Certified bond orders and spin correlations of a C₁₂H₁₀ hydrocarbon with two squares in the Pariser–Parr–Pople model

The molecule is C₁₂H₁₀, with the SMILES C=CC=C1C=C2C1=CC2=CC=C. Its 12 carbons, numbered in that order, have one π orbital each, and the 13 bonds are 1–2–…–12, 4–7 and 6–9. The Hamiltonian is H = −Σ tᵢⱼhᵢⱼ + U Σ nᵢ↑nᵢ↓ + Σ Vᵢⱼ(nᵢ − 1)(nⱼ − 1), where hᵢⱼ = Σσ (c†ᵢσ cⱼσ + h.c.) hops along a bond. The hopping tᵢⱼ is 2.6 eV on 1–2, 3–4, 5–6, 7–8, 9–10 and 11–12, and 2.2 eV on the other bonds, with U = 11.26 eV. The geometry is idealized as flat, with bonds of 1.4 Å, regular rings, radial bonds from the rings and 120° angles in the chains; 1–2–3–4, 2–3–4–7, 6–9–10–11 and 9–10–11–12 are trans. The last sum has each pair of atoms once. At r Å apart, Vᵢⱼ is Ohno's form U/√(1 + (Ur/14.4)²) rounded to 0.01 eV, which at the shortest distances gives 7.59 eV at 1.40 Å, 6.11 eV at 1.98 Å and 5.25 eV at 2.425 Å.

Consider the lowest state of this finite lattice model with 12 π electrons and total spin S = Sᶻ = 0, or the equal mixture if there are several. We bound its expectation values of 12 local operators X, such as h₁₂, n₁↑n₁↓ and S₁·S₂. A bond's order is ⟨hᵢⱼ⟩/2.

Bounds are rounded outwards (lower ones down, upper ones up, after a tiny safety margin that can shift even round values). Ratios and percentages come from the printed numbers.

The Hückel levels are ±5.965, ±4.200, ±3.469, ±2.428, ±1.550 and ±0.944 eV, so 12 free electrons close a shell below a gap of 1.888 eV. Atom by atom, the frontier orbitals are (0.40, 0.14, −0.41, −0.27, 0.10, 0.27, 0.27, 0.10, −0.27, −0.41, 0.14, 0.40) at −0.944 eV and (0.40, −0.14, −0.41, 0.27, 0.10, −0.27, 0.27, −0.10, −0.27, 0.41, 0.14, −0.40) at 0.944 eV. A Lanczos vector of spin 0 over 853,776 determinants shows that the lowest singlet has ⟨H⟩ ≤ −26.6607 eV, against −24.6850 eV for the best determinant found, a correlation energy of 1.9757 eV. So that singlet's ⟨X⟩ lies between the least and greatest values over all moments that obey its ceiling on ⟨H⟩, make ⟨A†B⟩ a positive semidefinite matrix, and have ⟨A†Z⟩ = 0 for Z = Σnᵢ − 12 and the total Sᶻ and S⁺. They are also invariant under spin rotations, particle–hole conjugation and the symmetry (1↔12, 2↔11, 3↔10, 4↔9, 5↔8, 6↔7). A and B run over 1, cᵢσ, nᵢ, nᵢ↑nᵢ↓, cᵢ↑cᵢ↓ and the spins Sᵢ and the families below, together with adjoints, spin-rotated images and i ↔ j.

level | added | moments | ⟨H⟩ ≥ | room under the ceiling | room/correlation energy | seconds for all X
1 | nᵢ↓cᵢ↑ on the 12 atoms | 222 | −31.3074 | 4.6467 | 235% | 2.1
2 | c†ᵢσ cⱼσ′ and cᵢσ cⱼσ′ on the 13 bonds | 506 | −28.5229 | 1.8622 | 94% | 8.2
3 | Sᶻᵢcⱼ↑ + S⁻ᵢcⱼ↓ on the 13 bonds; nᵢcⱼ↑ on the 13 bonds; c†ⱼ↓cᵢ↑cᵢ↓ on the 13 bonds | 1454 | −27.2687 | 0.6080 | 31% | 91
4 | stationarity conditions, ⟨[H, A†B]⟩ = 0, true of any eigenstate, for A and B of the form cᵢ↑ or nᵢ↓cᵢ↑ | 1520 | −27.2687 | 0.6080 | 31% | 97

Each end of each interval on ⟨X⟩ has its own verified certificate.

X | free electrons | level 1 | level 2 | level 3 | level 4 | symmetry-averaged trial state
h₁₂ | 1.792 | [0.20, 2.01] | [0.84, 2.00] | [1.265, 1.937] | [1.265, 1.937] | 1.756
h₂₃ | 0.869 | [−0.45, 1.90] | [0.03, 1.60] | [0.307, 1.260] | [0.307, 1.260] | 0.692
h₃₄ | 1.560 | [−0.09, 2.00] | [0.61, 1.89] | [1.018, 1.794] | [1.018, 1.794] | 1.580
h₄₅ | 0.743 | [−0.63, 1.81] | [0.08, 1.45] | [0.266, 1.140] | [0.266, 1.140] | 0.628
h₄₇ | 0.711 | [−0.69, 1.80] | [0.03, 1.45] | [0.221, 1.140] | [0.221, 1.140] | 0.578
h₆₇ | 0.490 | [−1.37, 1.99] | [−0.62, 1.55] | [−0.186, 1.145] | [−0.186, 1.145] | 0.456
h₁₂ − h₆₇ | 1.302 | [−0.93, 3.13] | [−0.14, 2.36] | [0.462, 1.928] | [0.462, 1.928] | 1.300
n₁↑n₁↓ | 0.250 | [0.00, 0.43] | [0.03, 0.32] | [0.080, 0.246] | [0.080, 0.246] | 0.163
n₄↑n₄↓ | 0.250 | [0.03, 0.47] | [0.06, 0.38] | [0.119, 0.281] | [0.119, 0.281] | 0.190
S₁·S₂ | −0.301 | [−0.73, 0.73] | [−0.64, −0.09] | [−0.553, −0.252] | [−0.553, −0.252] | −0.438
S₁·S₃ | 0.000 | [−0.70, 0.70] | [−0.31, 0.42] | [−0.153, 0.259] | [−0.153, 0.259] | 0.044
S₆·S₇ | −0.023 | [−0.73, 0.73] | [−0.56, 0.26] | [−0.312, 0.119] | [−0.312, 0.119] | −0.043

Level 3 proves that bond 1–2 has a higher order than 6–7 and that the interaction lowers ⟨n₁↑n₁↓⟩. No level proves that the interaction lowers ⟨S₁·S₂⟩, that the spins on atoms 1 and 3 are ferromagnetically correlated or that the interaction lowers ⟨n₄↑n₄↓⟩, as in the trial state. Subtracting level 4's intervals of h₁₂ and h₆₇ would give [0.120, 2.123], 1.37 times as wide as bounding the difference itself. Stationarity narrows no interval at these digits.

A worse trial state raises the ceiling. At level 3 the interval for h₆₇ then grows like this:

ceiling raised by | room | interval | width/√room
0 | 0.6080 | [−0.186, 1.145] | 1.7
0.6 | 1.2080 | [−0.463, 1.389] | 1.7
2 | 2.6080 | [−0.888, 1.730] | 1.6
9 | 9.6080 | [−1.834, 2.001] | 1.2

From the first row to the third, the width goes as the room to the power 0.46, near the ½ expected if the least energy at fixed ⟨X⟩ is quadratic in ⟨X⟩.